Casimir bounds for a Heisenberg magnet on a graph of nine sites and twelve bonds

Site i has spin sᵢ and spin vector Sᵢ (ħ = 1). Enclose the lowest eigenvalue E₀ of
  (a) H = 5S₁·S₂ + 4S₂·S₃ + 4S₂·S₄ + 4S₂·S₅ + 4S₃·S₆ + 4S₃·S₇ + 4S₄·S₅ + 4S₄·S₆ + 5S₄·S₈ + 4S₅·S₇ + 5S₅·S₉ + 4S₆·S₇, with spin 5/2 on sites 1, 2, 4, 5, 8 and 9; 1/2 on sites 3, 6 and 7
  (b) H = S₁·S₂ + S₂·S₃ + S₂·S₄ + S₂·S₅ + S₃·S₆ + S₃·S₇ + S₄·S₅ + S₄·S₆ + S₄·S₈ + S₅·S₇ + S₅·S₉ + S₆·S₇, with all spins 3/2

Bounds are rounded outwards (lower ones down, upper ones up). Percentages come from the rounded numbers as printed.

(a) Giving each term its own lowest eigenvalue, E₀ ≥ −1065/4. Larger blocks can do better, and the addition of angular momenta solves some of them.

If the spins of two groups of sites add up to p ≥ q, the scalar product of their spin vectors is at least −q(p + 1). Allowing stars (a site with some of its neighbours), write H as the sum of the left sides in
  3S₁·S₂ ≥ −3·(5/2)·(7/2) = −105/4
  3S₄·S₈ ≥ −105/4
  3S₅·S₉ ≥ −105/4
  2S₂·(S₁ + S₃ + S₄ + S₅) ≥ −2·(5/2)·9 = −45
  2S₃·(S₂ + S₆ + S₇) ≥ −2·(1/2)·(9/2) = −9/2
  2S₄·(S₂ + S₅ + S₆ + S₈) ≥ −45
  2S₅·(S₂ + S₄ + S₇ + S₉) ≥ −45
  2S₆·(S₃ + S₄ + S₇) ≥ −9/2
  2S₇·(S₃ + S₅ + S₆) ≥ −9/2
The shared terms add up: 3 + 2 = 5 for S₁·S₂, S₄·S₈, S₅·S₉; 2 + 2 = 4 for S₂·S₃, S₂·S₄, S₂·S₅, S₃·S₆, S₃·S₇, S₄·S₅, S₄·S₆, S₅·S₇, S₆·S₇. So E₀ ≥ −909/4 = −227.25.

Over all pairs of a group with total spin S, Σ Sᵢ·Sⱼ = [S(S+1) − Σ sᵢ(sᵢ+1)]/2. Allowing fully connected groups, write H as the sum of the left sides in
  S₁·S₂ ≥ −(5/2)·(7/2) = −35/4
  S₄·S₈ ≥ −35/4
  S₅·S₉ ≥ −35/4
  4S₂·(S₁ + S₃) ≥ −4·(5/2)·4 = −40
  4S₄·(S₆ + S₈) ≥ −40
  4S₅·(S₇ + S₉) ≥ −40
  4[S₂·S₄ + S₂·S₅ + S₄·S₅] ≥ 4(3/4 − 3·(35/4))/2 = −51
  4[S₃·S₆ + S₃·S₇ + S₆·S₇] ≥ 4(3/4 − 3·(3/4))/2 = −3
Here 1 + 4 = 5 for S₁·S₂, S₄·S₈, S₅·S₉. So E₀ ≥ −801/4 = −200.25. Allowing bipartite blocks (two groups with every bond between them) gains nothing.

For an upper bound, take the state with
  S₂ + S₆ + S₈ (spin 11/2) and S₁ + S₃ + S₄ (spin 11/2) coupled to spin 0, with scalar product −143/4
  S₇ + S₉ (spin 3) and S₅ coupled to spin 1/2 up, with scalar product −10 and ⟨S₅ᶻ⟩ = −5/6, ⟨S₇ᶻ⟩ = 2/9, ⟨S₉ᶻ⟩ = 10/9
In a group of sites at its largest spin p, Sᵢ acts as sᵢ/p times the group's spin, and an inner bond gives sᵢsⱼ. The moments follow from a rule: if spins p and q are coupled to total spin S with Sᶻ = S, the first has the mean z component [S(S+1) + p(p+1) − q(q+1)]/(2S + 2). A bond between separate factors of the state gives ⟨Sᵢᶻ⟩⟨Sⱼᶻ⟩. This gives ⟨H⟩ = 5·(−325/44) + 4·(−65/44) + 4·(−325/44) + 4·(−13/44) + 4·(−65/44) + 5·(−325/44) + 4·(−5/3) + 5·(−25/3) ≤ −164.7424.

Hence −200.25 ≤ E₀ ≤ −164.7424, a gap of 22% of the trial energy's depth below the spectrum's mean (at 0).

(b) Term by term, E₀ ≥ −45.

Allowing stars, write H as the sum of the left sides in
  (1/2)S₁·S₂ ≥ −(1/2)·(3/2)·(5/2) = −15/8
  (1/2)S₄·S₈ ≥ −15/8
  (1/2)S₅·S₉ ≥ −15/8
  (1/2)S₂·(S₁ + S₃ + S₄ + S₅) ≥ −(1/2)·(3/2)·7 = −21/4
  (1/2)S₃·(S₂ + S₆ + S₇) ≥ −(1/2)·(3/2)·(11/2) = −33/8
  (1/2)S₄·(S₂ + S₅ + S₆ + S₈) ≥ −21/4
  (1/2)S₅·(S₂ + S₄ + S₇ + S₉) ≥ −21/4
  (1/2)S₆·(S₃ + S₄ + S₇) ≥ −33/8
  (1/2)S₇·(S₃ + S₅ + S₆) ≥ −33/8
Here 1/2 + 1/2 = 1 for S₁·S₂, S₄·S₈, S₅·S₉, S₂·S₃, S₂·S₄, S₂·S₅, S₃·S₆, S₃·S₇, S₄·S₅, S₄·S₆, S₅·S₇, S₆·S₇. So E₀ ≥ −135/4 = −33.75.

Allowing fully connected groups, write H as the sum of the left sides in
  S₂·(S₁ + S₃) ≥ −(3/2)·4 = −6
  S₄·(S₆ + S₈) ≥ −6
  S₅·(S₇ + S₉) ≥ −6
  S₂·S₄ + S₂·S₅ + S₄·S₅ ≥ (3/4 − 3·(15/4))/2 = −21/4
  S₃·S₆ + S₃·S₇ + S₆·S₇ ≥ −21/4
So E₀ ≥ −57/2 = −28.5. Allowing bipartite blocks gains nothing.

For an upper bound, take the state with
  S₁ + S₃ + S₄ (spin 9/2) and S₂ + S₆ + S₈ (spin 9/2) coupled to spin 0, with scalar product −99/4
  S₇ + S₉ (spin 3) and S₅ coupled to spin 3/2 up, with scalar product −6 and ⟨S₅ᶻ⟩ = −9/10, ⟨S₇ᶻ⟩ = ⟨S₉ᶻ⟩ = 6/5
This gives ⟨H⟩ = −11/4 − 11/4 − 11/4 − 11/4 − 11/4 − 11/4 − 3 − 3 = −45/2 = −22.5.

Hence −28.5 ≤ E₀ ≤ −22.5, a gap of 27% of the trial energy's depth below the spectrum's mean (at 0).